The C3–C4 π bond order in 4-fluoropyridine from energy bounds alone

4-Fluoropyridine, C₅H₄FN, is the planar ring N–CH–CH–C(F)–CH–CH, numbered 1 to 6 in that order, with F7 on C4. The ring atoms lie on a circle in the yz plane, with z pointing from its centre to N1 and numbers increasing from +z towards +y, and outside bonds are radial. Its bonds, and their symmetric copies, are N1–C2 = 1.33, C2–C3 = 1.40, C3–C4 = 1.39, C4–F7 = 1.33 and C–H = 1.09 Å. Ĥ is the Coulomb Hamiltonian of 8 π electrons (42 more are frozen) in 7 orbitals: π₁² π₂² π₃² π₄² of Hartree–Fock (RHF) in cc-pVDZ, and the 3 virtual π combinations closest to the STO-3G space. Its rounded integrals define a finite-basis problem, not the continuum one. Energies are in mEh, with totals counted from E(RHF) = −345.569 Eh. The Fock levels are π₁ −710 (85% on F7), π₂ −546 (29% on N1), π₃ −381 (29% each on C4 and N1), π₄ −360 (26% each on C3 and C5), π₅ 205 (35% on C4), π₆ 212 (26% each on C2 and C6) and π₇ 437. Percentages are uncertified weights of orbitals on atoms and, below, of vectors in excitations i → a of the RHF determinant (only the largest are listed).

ψ is the lowest of 260 ¹A₁ states (in C₂v), and A is the C3–C4 π bond order, ½(u†v + v†u) summed over spin, for their atomic p_x orbitals u and v, averaged over its C₂v images. Operators are projected on these states. Atomic orbitals are the valence STO-3G functions, projected on the active orbitals and Löwdin-orthogonalized. Enclose ⟨A⟩ in ψ from the concavity of the lowest energy of Ĥ + λA, using a sharp floor under the second level and these trial states, found anew at each λ in fixed orbitals: configuration interaction truncated by excitation rank. Bounds are rounded outwards. Widths are taken from the printed bounds; other table entries, intermediate steps and diagnostics use unrounded values.

As exceptions, the worked example's bounds on ⟨A⟩, its δ, each λ* and ratios quoted in the text come from the printed numbers. The Ritz bound U is rounded up, and Temple's L down.

Shell by shell, RHF gives 2×0.0375 (π₁) + 2×0.0805 (π₂) + 2×0.2044 (π₃) ≈ 0.645. A's spectrum lies between A₋ = −0.71 and A₊ = 0.71. With ψ as a trial state, the lowest ¹A₁ level of Ĥ + λ(A − 0.64) obeys E₀(λ) ≤ E₀(0) + λ(⟨A⟩ − 0.64). So ⟨A⟩ is enclosed by a Ritz bound U ≥ E₀(0) and Temple's L = E − σ²/(β − E) ≤ E₀(±λ), where E and σ are a trial state's mean energy and spread. β is the second level (at λ = 0, 32% π₃ → π₅) rounded down, and is proved by an untimed Cholesky factorization after lifting the lowest state. λ is in mEh.

CISDT (134 functions) has U = −66.6. At λ = 200, L = −75.20 − 78.212²/(226 + 75.20) ≈ −95.6, so ⟨A⟩ ≥ 0.64 + (−95.6 + 66.6)/200 ≈ 0.49. At λ = −500, L = −67.41 − 61.102²/(328 + 67.41) ≈ −76.9, so ⟨A⟩ ≤ 0.64 + (−66.6 + 76.9)/500 ≈ 0.67.
λ | E | σ | β | L | ⟨A⟩
−2000 | −127.6 | 57.5 | 266 | −136.0 | ≤ 0.68
−1000 | −82.0 | 57.9 | 313 | −90.6 | ≤ 0.67
−500 | −67.4 | 61.1 | 328 | −76.9 | ≤ 0.67
−200 | −64.4 | 65.3 | 327 | −75.3 | ≤ 0.69
−100 | −65.0 | 67.4 | 320 | −76.8 | ≤ 0.75
0 | −66.7 | 70.1 | 302 | −80.1 | –
50 | −68.1 | 71.7 | 287 | −82.6 | ≥ 0.32
100 | −69.9 | 73.5 | 269 | −85.9 | ≥ 0.44
200 | −75.2 | 78.2 | 226 | −95.6 | ≥ 0.49
500 | −116.9 | 110 | 30 | −199.2 | ≥ 0.37
1000 | −540.6 | 165 | −286 | −648.2 | ≥ 0.05

Summed over excited states, the uncertified curvature −E₀″(0) is χ = 2×0.0696²/373 (32% π₃ → π₅) + 2×0.0656²/397 (22% π₂ → π₅) + 2×0.0675²/550 (26% π₂ → π₅) + 2×0.122²/791 (25% π₂ π₄ → π₅ π₆) + … ≈ 0.000164. If the uncertainty δ = U − L(0) = 13.5 and χ stayed constant, ±λ would give a width of 2δ/λ + χλ, which is least, 0.13, at λ* = √(27.0/0.000164) ≈ 410. Of the actual 0.18, rounding aside, about 57% comes from the errors of L, 29% from curvature and the rest from the error of U. Upper bounds E cannot replace L: doing so at λ = ±20 would claim [0.6143, 0.6173], and miss the true 0.6112.

For each trial space, trying round λ in a range set by λ*, the excitation gap and A's spread, and with the width in units of 0.0335, the distance from RHF's 0.6447 to the uncertified true 0.6112:
trial | dimension | ms each | δ | λ* | best λ tried | lower | upper | width
RHF | 1 | <0.1 | 180 | 1500 | 200, −1000 | −0.7 | A₊ | 42
CISD | 51 | 0.5 | 16 | 440 | 200, −500 | 0.47 | 0.67 | 6.0
CISDT | 134 | 1 | 14 | 410 | 200, −500 | 0.49 | 0.67 | 5.4
CISDTQ | 222 | 2 | 0.25 | 55 | ±50 | 0.601 | 0.620 | 0.57
CISDTQ5 | 253 | 3 | 0.23 | 53 | ±50 | 0.601 | 0.620 | 0.57

From CISDT to CISDTQ5, δ shrinks 61-fold and the width 9.5-fold. The RHF value, 0.6447, is first excluded by CISDTQ, and that proves that correlation in this space lowers ⟨A⟩ by 0.024 to 0.044. Of the uncertified shift, −0.0335, changes of occupation (chiefly π₂ −0.037, π₃ −0.076, π₄ −0.079, π₅ +0.082 and π₆ +0.079) supply −0.0367. The other 0.0032 is off-diagonal, A_pq times the density matrix, with its largest terms from π₂–π₃ (2×0.135×0.0112 ≈ 0.0030), π₃–π₅ (2×0.0456×0.0297 ≈ 0.0027) and π₁–π₃ (2×0.0962×(−0.00909) ≈ −0.0017).